Jaynes–Cummings–Hubbard model on the honeycomb bilayer at filling 2

Each site of the infinite honeycomb bilayer (one layer directly above the other) holds any number of photons a, and one two-level atom with lowering operator σ, so that n = a†a + σ†σ counts excitations. A site has 3 in-plane bonds and 1 interlayer bond.
H = −Σ_in-plane K_ij − Σ_interlayer K_ij + Σ u_i, with K_ij = a_i†a_j + h.c. and u = −60(a†σ + σ†a).
Bound e, the lowest energy per site at mean density ⟨n⟩ = 2.

Bounds and percentage ranges are rounded outwards (lower ends down, upper ends up), and the tail's coefficients down. Gaps and other percentages come from the printed numbers.

Anderson's bound writes H as a sum of overlapping cluster Hamiltonians h, each at least its lowest level. A chemical potential handles the density: replacing u by v = u + 25n shifts e by 50. Each h conserves N = Σ n, so small N can be diagonalized (levels at or near the minimum are rounded down, to certified floors). For the tail of large N, h is bounded by a sum of one-site floors, since ±K_ij ≤ n_i + n_j, and a tangent to the lower polariton, −60√n, gives u ≥ −247/4 − (3600/247)n.
An in-plane bond has h = −K₁₂ + ¼(v₁ + v₂). For N = 0…7 the lowest levels are 0, −9.258, −17.664, −19.031, −19.5391, −19.358, −18.686, −17.642. For whole n the floor is 1.6062n − 15.4375 ≥ 1.6n − 15.4375 on each end, so h ≥ 1.6N − 30.875, which is at least −18.075 from N = 8 on.
An interlayer bond has the same h as an in-plane bond.
So e ≥ −50 + 3/2 × (−19.5391) + 1/2 × (−19.5391) ≥ −89.079.

Trial states bound e from above. The best Gutzwiller product of one-site states that was found has probabilities P(0), P(1), … ≈ 0.001, 0.263, 0.506, 0.196, 0.031, 0.003, <0.001, … with |⟨a⟩| = 1.12 and |⟨σ⟩| = 0.40. From its unrounded amplitudes, on-site energy −83.1401 and hopping −4.9926 give e ≤ −88.132. Products of clusters of 2 sites, holding all the interlayer bonds, give −88.153. Those of 3 sites, holding 1/3 of the in-plane bonds and 1/3 of the interlayer bonds, give −88.161.

In the table, a cluster's bonds first have equal weights within a class, each with its share of its ends. Then each u, n and bond gets its own weight. The chemical potential is optimized for every entry. Sectors up to the listed N (lower for a row's smaller clusters) are certified one by one, on symmetric states, which hold the lowest level by Perron–Frobenius. A star is all the bonds at one site. An asterisk means that the tail's floor is reached, so a higher N could do better. Gaps from the reweighted bounds to −88.161 are relative to T = 5.00, the size of the hopping energy in the cluster product.
clusters | sites | N ≤ | states in the largest sector | e ≥ (equal) | e ≥ (reweighted) | gap | seconds
bonds | 2, 2 | 18 | 37 | −89.079 | −89.079 | 18% | 0.3
pairs of adjacent bonds of one class + interlayer bonds | 3, 2 | 19 | 742 | −88.826 | −88.809 | 13% | 2
4-rings | 4 | 16 | 2776 | −88.644 | −88.644 | 9.7% | 0.7
stars | 5 | 25 | 98254 | −88.643* | −88.484* | 6.5% | 57

For the stars, leaving the weights of n or of u unoptimized gives −88.502 or −88.487. With all weights free, also making equivalent sites agree on every P(n) up to n = 5 gives −88.472. Thus −88.472 ≤ e ≤ −88.161, and the Gutzwiller bound is too high by 0.58% to 6.8% of T.

With the hopping scaled by s, using reweighted 4-rings:
s | e ≥ | Gutzwiller e ≤
1/4 | −85.231 | −84.925
1/2 | −86.181 | −85.784
3/4 | −87.368 | −86.912
5/4 | −89.966 | −89.401
3/2 | −91.317 | −90.702
2 | −94.083 | −93.376
As e is concave in s, the true hopping energy at s = 1 is at least (−94.083 + 88.161)/1 = −5.922 and at most (−88.161 + 86.181)/0.5 = −3.96.